E⊗e Jahn–Teller model with spin–orbit splitting and split frequencies: lowest level of a sector

A doublet (σz = ±1, σ₊ = σ₋† = |↑⟩⟨↓|) couples to the two circular components a and b of an untruncated vibration. In units of a's quantum,
H = a†a + 0.75b†b + 0.1σz + 0.2(aσ₊ + a†σ₋) + 0.2(b†σ₊ + bσ₋).
Enclose the lowest energy E among the states that H connects to |0,0,↓⟩ (no quanta in a, none in b).

Bounds are rounded outwards (lower ones down, upper ones up). Gaps, misses and percentage errors come from the printed numbers.

aσ₊ annihilates |0,0,↓⟩, and b†σ₊ and a†σ₋ alternately generate |0,0,↓⟩, |0,1,↑⟩, |1,1,↓⟩, |1,2,↑⟩, |2,2,↓⟩, …. In this chain d(n) = ⟨n|H|n⟩ and β(n) = ⟨n−1|H|n⟩², counting sites from 0.
|j,j,↓⟩: d(2j) = j + 0.75j − 0.1 = 1.75j − 0.1, β(2j) = 0.04j.
|j,j+1,↑⟩: d(2j+1) = j + 0.75(j+1) + 0.1 = 1.75j + 0.85, β(2j+1) = 0.04(j+1).
Thus d = −0.1, 0.85, 1.65, 2.6, 3.4, 4.35, 5.15, 6.1, … and β = 0, 0.04, 0.04, 0.08, 0.08, 0.12, 0.12, 0.16, ….

For any weight q > 0, a link can lower the energy by at most qψ(n)² + (β/q)ψ(n−1)², by a completed square. So H ≥ diag R, with R(n) = d(n) − q(n) − β(n+1)/q(n+1) and q(0) = 0. The weights q(2j) = 0.8j and q(2j+1) = 0.8(j+1) give
R(2j) = 1.75j − 0.1 − 0.8j − 0.05 = 0.95j − 0.15,
R(2j+1) = 1.75j + 0.85 − 0.8(j+1) − 0.05 = 0.95j.
So R = −0.15, 0, 0.8, 0.95, 1.75, … and E ≥ R(0) = −0.15.

Now keep sites 0 to 3 exact. For the tail, q(2j) = 1.25j and q(2j+1) = 1.25(j+1) give
R(2j) = 1.75j − 0.1 − 1.25j − 0.032 = 0.5j − 0.132,
R(2j+1) = 1.75j + 0.85 − 1.25(j+1) − 0.032 = 0.5j − 0.432.
Beyond site 3, R(n) ≥ R(5) = 0.568 ≥ x = −0.1414, so there the pivots of H − x, eliminated inwards by p(n) = d(n) − x − β(n+1)/p(n+1), are at least q(n). From q(4) = 2.5, rounding down:
p(3): 2.7414 − 0.08/2.5 → 2.7094
p(2): 1.7914 − 0.08/2.7094 → 1.7618
p(1): 0.9914 − 0.04/1.7618 → 0.9686
p(0): 0.0414 − 0.04/0.9686 → 0.0001
All are positive, so E ≥ −0.1414. The state ψ = (50, −10, 1) has Σψ² = 2601 and Σdψ² = −250 + 85 + 1.65 = −163.35, and the links subtract 2(500√0.04 + 10√0.04) ≥ 204, so ⟨H⟩ ≤ (−163.35 − 204)/2601 ≤ −0.1412.

The coupling lowers the level by S = d(0) − E ≈ 0.0413. Each row is a separate certificate, whose pivots keep more digits than the worked ones.
last site kept | lower (pivots) | upper (chain cut there) | gap/S | time
1 | −0.1417 | −0.1403 | 0.034 | 4 ms
2 | −0.141299 | −0.141281 | 4.4e-4 | 4 ms
3 | −0.14129704 | −0.14129685 | 4.6e-6 | 6 ms
4 | −0.1412969806 | −0.1412969793 | 3.1e-8 | 4 ms

The bound −0.15 misses by 21% of S, of which 76% is ⟨R⟩ − R(0) and 24% the dropped squares. Uncertified, ⟨a†a⟩ ≈ 5.32e-4, ⟨b†b⟩ ≈ 0.0414 and ⟨σz⟩ ≈ −0.918.

Second-order perturbation theory about site 0 gives −0.1 − 0.04/0.95 ≈ −0.142105, which is too low by 2.0% of S. Fourth order adds (0.04/0.95²)(0.04/0.95 − 0.04/1.75) ≈ 0.000853, and the sum, −0.141252, is too high by 0.11% of S.

With the couplings scaled by λ, new round weights, and the miss and S taken from each row's upper bound:
λ | bound from the least R | E | its miss/S
0.25 | −0.103125 | [−0.102629, −0.102628] | 19%
0.5 | −0.11250 | [−0.11048, −0.11047] | 19%
1.5 | −0.20000 | [−0.19090, −0.19089] | 10%
2 | −0.26000 | [−0.25719, −0.25718] | 1.8%
3 | −0.4600 | [−0.4319, −0.4318] | 8.5%